The best order of 8 unequal ions in a linear harmonic trap

8 classical particles move on the x axis: 4 of kind A (charge q = 1, trap energy 0.5x² − 0.5x), 3 of kind B (charge q = 2, trap energy x² + 0.2x) and 1 of kind C (charge q = 4, trap energy 2x² − 2x). A pair at distance r adds qq′/r. Find the order in the ground state, and enclose its energy E₀.

Bounds, including the cost of other orders, are rounded outwards (lower ones down, upper ones up), and the closest rival's energy down and its slack up. Percentages come from the printed bounds.

In a fixed order each pair energy is convex in x′ − x, so it lies above its tangent at trial positions, a constant force qq′/r². The particles then decouple. With G the net force on one from the others and the linear term, minimizing kx²/2 − Gx, where k = q, gives E ≥ E_trial − Σ (kx − G)²/(2k) for that whole order. Take BBBCAAAA at −2.689, −1.58, −0.595, 0.657, 1.655, 2.266, 2.911, 3.669. For each later particle, a row gives the distance, the pair energy and the force on that particle.
B₁ | 1.109, 3.606853, 3.25235 | 2.094, 1.9102197, 0.91223 | 3.346, 2.3909145, 0.71456 | 4.344, 0.4604052, 0.10599 | 4.955, 0.4036327, 0.08146 | 5.6, 0.3571429, 0.06378 | 6.358, 0.3145643, 0.04948
B₂ | 0.985, 4.0609137, 4.12276 | 2.237, 3.5762181, 1.59867 | 3.235, 0.618238, 0.19111 | 3.846, 0.5200208, 0.13521 | 4.491, 0.4453351, 0.09916 | 5.249, 0.381025, 0.07259
B₃ | 1.252, 6.3897764, 5.10366 | 2.25, 0.8888889, 0.39506 | 2.861, 0.6990563, 0.24434 | 3.506, 0.5704507, 0.16271 | 4.264, 0.4690432, 0.11
C₄ | 0.998, 4.008016, 4.01605 | 1.609, 2.4860162, 1.54507 | 2.254, 1.7746229, 0.78732 | 3.012, 1.3280212, 0.44091
A₅ | 0.611, 1.6366612, 2.67866 | 1.256, 0.7961783, 0.6339 | 2.014, 0.4965243, 0.24654
A₆ | 0.645, 1.5503876, 2.4037 | 1.403, 0.7127584, 0.50802
A₇ | 0.758, 1.3192612, 1.74045
particle | G | kx | slack
B₁ | −5.37985 | −5.378 | 8.6×10⁻⁷
B₂ | −3.16715 | −3.16 | 1.3×10⁻⁵
B₃ | −1.18078 | −1.19 | 2.1×10⁻⁵
C₄ | 2.62754 | 2.628 | 2.6×10⁻⁸
A₅ | 1.64911 | 1.655 | 1.7×10⁻⁵
A₆ | 2.27302 | 2.266 | 2.5×10⁻⁵
A₇ | 2.91012 | 2.911 | 3.9×10⁻⁷
A₈ | 3.66799 | 3.669 | 5.1×10⁻⁷
The rows' pair energies sum to 9.4437323 + 9.6017507 + 9.0172155 + 9.5966763 + 2.9293638 + 2.263146 + 1.3192612, and the trap adds 18.3117755. The minimum for BBBCAAAA is therefore in [62.482843, 62.482922].

trial for BBBCAAAA | lower | upper | gap/E₀
equal spacing 0.9 from −2.35, matched to the equilibrium | 44 | 66 | 35%
equilibrium rounded to 0.1 | 62.09 | 62.52 | 0.69%
equilibrium rounded to 0.01 | 62.462 | 62.484 | 0.035%
equilibrium rounded to 0.001 | 62.482843 | 62.482922 | 0.00013%

The closest rival, BBBACAAA, taken at −2.711, −1.609, −0.644, 0.14, 1.133, 2.179, 2.851, 3.623, has the unbalanced forces 0.00638, −0.01445, 0.00778, −0.0019, 0.0072, −0.00258, 0.00575, −0.00518, so it can't go below its energy less its slack, 62.48477 − 0.00012 = 62.48465. Certifying all 280 orders at their equilibria, in interval arithmetic, took 0.5 s. The table has the lowest 14 and the highest two.
rank | order | spacings | E, at least
1 | BBBCAAAA | 1.11, 0.99, 1.25, 1.00, 0.61, 0.64, 0.76 | 62.482916
2 | BBBACAAA | 1.10, 0.97, 0.78, 0.99, 1.05, 0.67, 0.77 | 62.48476
3 | BBBAACAA | 1.10, 0.95, 0.75, 0.57, 0.97, 1.14, 0.80 | 62.820
4 | BBABCAAA | 1.10, 0.79, 0.72, 1.22, 1.05, 0.67, 0.77 | 63.103
5 | BBABACAA | 1.09, 0.78, 0.71, 0.76, 0.99, 1.14, 0.80 | 63.348
6 | BBBAAACA | 1.09, 0.95, 0.73, 0.55, 0.56, 0.98, 1.32 | 63.475
7 | BABBCAAA | 0.90, 0.76, 0.93, 1.23, 1.05, 0.68, 0.77 | 63.58
8 | BABBACAA | 0.90, 0.76, 0.91, 0.77, 1.00, 1.14, 0.81 | 63.81
9 | BBABAACA | 1.09, 0.77, 0.70, 0.73, 0.57, 0.99, 1.33 | 63.96
10 | ABBBCAAA | 0.92, 0.98, 0.94, 1.24, 1.06, 0.68, 0.77 | 63.99
11 | BBAABCAA | 1.09, 0.77, 0.56, 0.69, 1.21, 1.15, 0.81 | 64.03
12 | ABBBACAA | 0.92, 0.98, 0.92, 0.77, 1.00, 1.14, 0.81 | 64.21
13 | BABBAACA | 0.89, 0.75, 0.90, 0.73, 0.57, 0.99, 1.33 | 64.42
14 | BABABCAA | 0.90, 0.75, 0.74, 0.70, 1.22, 1.15, 0.81 | 64.46
279 | CAAABABB | 0.95, 0.52, 0.49, 0.62, 0.67, 0.68, 1.01 | 77.34
280 | CAAAABBB | 0.95, 0.52, 0.49, 0.48, 0.62, 0.86, 1.02 | 77.98
The first equilibrium's energy is at most 62.482917. So 62.482916 ≤ E₀ ≤ 62.482917, and the ground state is BBBCAAAA. Any other order costs at least 0.0018 more, about 0.0029% of E₀.